The 3dδ level of FN¹⁵⁺ at R = 0.8 bohr

An electron in ℝ³ has H = −½Δ − 9/r_A − 7/r_B in atomic units, with A and B fixed 0.8 apart. In ξ = (r_A+r_B)/0.8 and η = (r_B−r_A)/0.8, 3dδ has axial angular momentum m = 2, no node in ξ and no node in η. We enclose the 3dδ eigenvalue E.

Bounds are rounded outwards (lower ones down, upper ones up). Gaps and percentages come from the printed numbers, unless stated otherwise.

At R = 0 the level is the 3d state of charge 16, at −128/9. At large R, 3dδ becomes A's n = 3 parabolic state with n₁ = 0, n₂ = 0, at −9/2.

With E = −(25/8)p², 2r_Ar_B(H−E) splits into
X = −∂(ξ²−1)∂ + 4/(ξ²−1) + p²(ξ²−1) − 12.8ξ on ξ > 1 and Y = −∂(1−η²)∂ + 4/(1−η²) + p²(1−η²) − 1.6η on |η| < 1.
Let α be X's lowest eigenvalue, and β Y's lowest. Both grow with p, and they cancel at the p of 3dδ. So any p and λ with α ≥ λ ≥ −β prove E ≥ −(25/8)p², and the reverse inequalities prove the reverse.

For a lower bound take p = 1.89 and λ = −8.95, and put ν = 12.8/2p = 640/189 and x = 3.78(ξ−1). Expand in Laguerre functions, f = x e^(−x/2) Σ cₖLₖ⁽²⁾(x), whose squared norms go as the binomials C(k+2,2). X is the diagonal 7.56(k+3/2) − ν(ν−1) − 12.8, plus D†D with D = x d/dx + x/2 − 451/189, minus 7.56/(x+7.56). D†D is a sum of squares that link neighbouring k. The last term is −1 plus more squares, since f²x/(x+7.56) is the minimum of (f−d)² + xd²/7.56 over a second series d with coefficients dₖ. Dropping the squares that reach k ≥ 2 can only lower X + 8.95. It leaves a diagonal tail ≥ 13.5 and this form, exact in the proof and rounded here:
−1.590c₀² + 17.91c₁² + (1.386c₀ + 3c₁)² + (c₀ − d₀)² + 3(c₁ − d₁)² + 0.3968(d₀ − d₁)².
Gaussian elimination, here and below on the exact form, gives the pivots 1.40 (d₀), 0.615 (c₀), 3.15 (d₁), 1.43 (c₁). Each negative one counts an eigenvalue under λ, and with no negative pivot, α ≥ −8.95.

On series Σ (2l+1)uₗPₗ⁽²⁾(η) of associated Legendre functions, Y − 8.95 has the form Σ C(l+2,4)[(2l+1)(l²+l−10.55)uₗ² + 1.6(l+3)(uₗ−uₗ₊₁)² + 3.5721(l+3)(l+4)(uₗ−uₗ₊₂)²/(2l+3)]. Dropping the squares that reach l ≥ 6 leaves a tail ≥ 31.45 and this symmetric 4×4 band matrix:
l | diagonal | to l+1 | to l+2 | pivot
2 | 0.559 | −8 | −15.31 | 0.559
3 | 190.1 | −48 | −83.35 | 75.6
4 | 1507 | −168 | – | 144
5 | 7740 | – | – | 6166
With no negative pivot, β ≥ 8.95 and E ≥ −(25/8)(1.89)² ≥ −11.17.

For an upper bound keep every square, but set the coefficients with k ≥ 2 or l ≥ 6 to zero, which can only raise α and β. At p = 1.88, λ = −9 and ν = 160/47, X + 9 gives
−1.705c₀² + 17.45c₁² + (1.404c₀ + 3c₁)² + 3(0.4043c₁)² + (c₀ − d₀)² + 3(c₁ − d₁)² + 0.3989(d₀ − d₁)² + 1.596d₁²,
which is about −0.64 at (d₀, c₀, d₁, c₁) = (4, 6, 0, −1), so α < −9. Y − 9 gives Σ C(l+2,4)[(2l+1)(l²+l−10.6)uₗ² + 1.6(l+3)(uₗ−uₗ₊₁)² + 3.5344(l+3)(l+4)(uₗ−uₗ₊₂)²/(2l+3)], which is about −7.6 at (u₂, u₃, u₄, u₅) = (14, 1, 0, 0). So β < 9 and E < −11.04.

Keeping N Laguerre and L Legendre terms, and tuning p, gives these bounds on E. The spreads are the distances between the two bounds on α, and on β, at the true p.
N | L | α spread | β spread | lower | upper | gap/(−E) | time
0 | 0 | – | – | −17.3 | none | – | 7 ms
2 | 2 | 0.01 | 3 | −14.4 | −11.1 | 30% | 10 ms
2 | 4 | 0.01 | 0.006 | −11.140 | −11.126 | 0.13% | 8 ms
3 | 6 | 6×10⁻⁵ | 3×10⁻⁶ | −11.129296 | −11.129248 | 0.00043% | 8 ms
4 | 6 | 2×10⁻⁶ | 3×10⁻⁶ | −11.1292657 | −11.1292624 | 3.0×10⁻⁵% | 8 ms
5 | 8 | 8×10⁻⁸ | 4×10⁻¹⁰ | −11.129262887 | −11.129262826 | 5.5×10⁻⁷% | 8 ms
The first row, with no squares, solves 6p + 6.4/p − 40.96/p² = 9.4. With long cuts but one whole group of squares omitted, the bound is −14.3 without p²(1−η²) (28% too low), −12.3 without 1.6(1−η) (11% too low), −12.01 without D†D (7.9% too low) and −11.37 without the differences of the dₖ (2.2% too low).

Uncertified, the eigenfunctions of X and Y for 3dδ have ⟨ξ⟩ = 2.042, ⟨ξ²⟩ = 4.494, ⟨η⟩ = 0.094 and ⟨η²⟩ = 0.163. So ⟨1/r_A⟩ = (5/2)(2.042 + 0.094)/(4.494 − 0.163) = 1.23, ⟨1/r_B⟩ = (5/2)(2.042 − 0.094)/(4.494 − 0.163) = 1.12. Their unrounded values give ⟨−½Δ⟩ = 7.84 and, by the virial theorem, dE/dR = 4.1.

Stretching FN¹⁵⁺ in 3dδ, cuts that reach a gap of 0.01% before rounding give:
R | p | N | L | E
0.4 | 1.0 | 3 | 4 | [−12.950, −12.948]
0.8 | 1.9 | 3 | 5 | [−11.130, −11.129]
1.2 | 2.6 | 3 | 5 | [−9.6986, −9.6978]
2 | 4.0 | 3 | 7 | [−7.8809, −7.8806]
3 | 5.5 | 3 | 9 | [−6.7781, −6.7780]
6 | 10 | 3 | 12 | [−5.6564, −5.6561]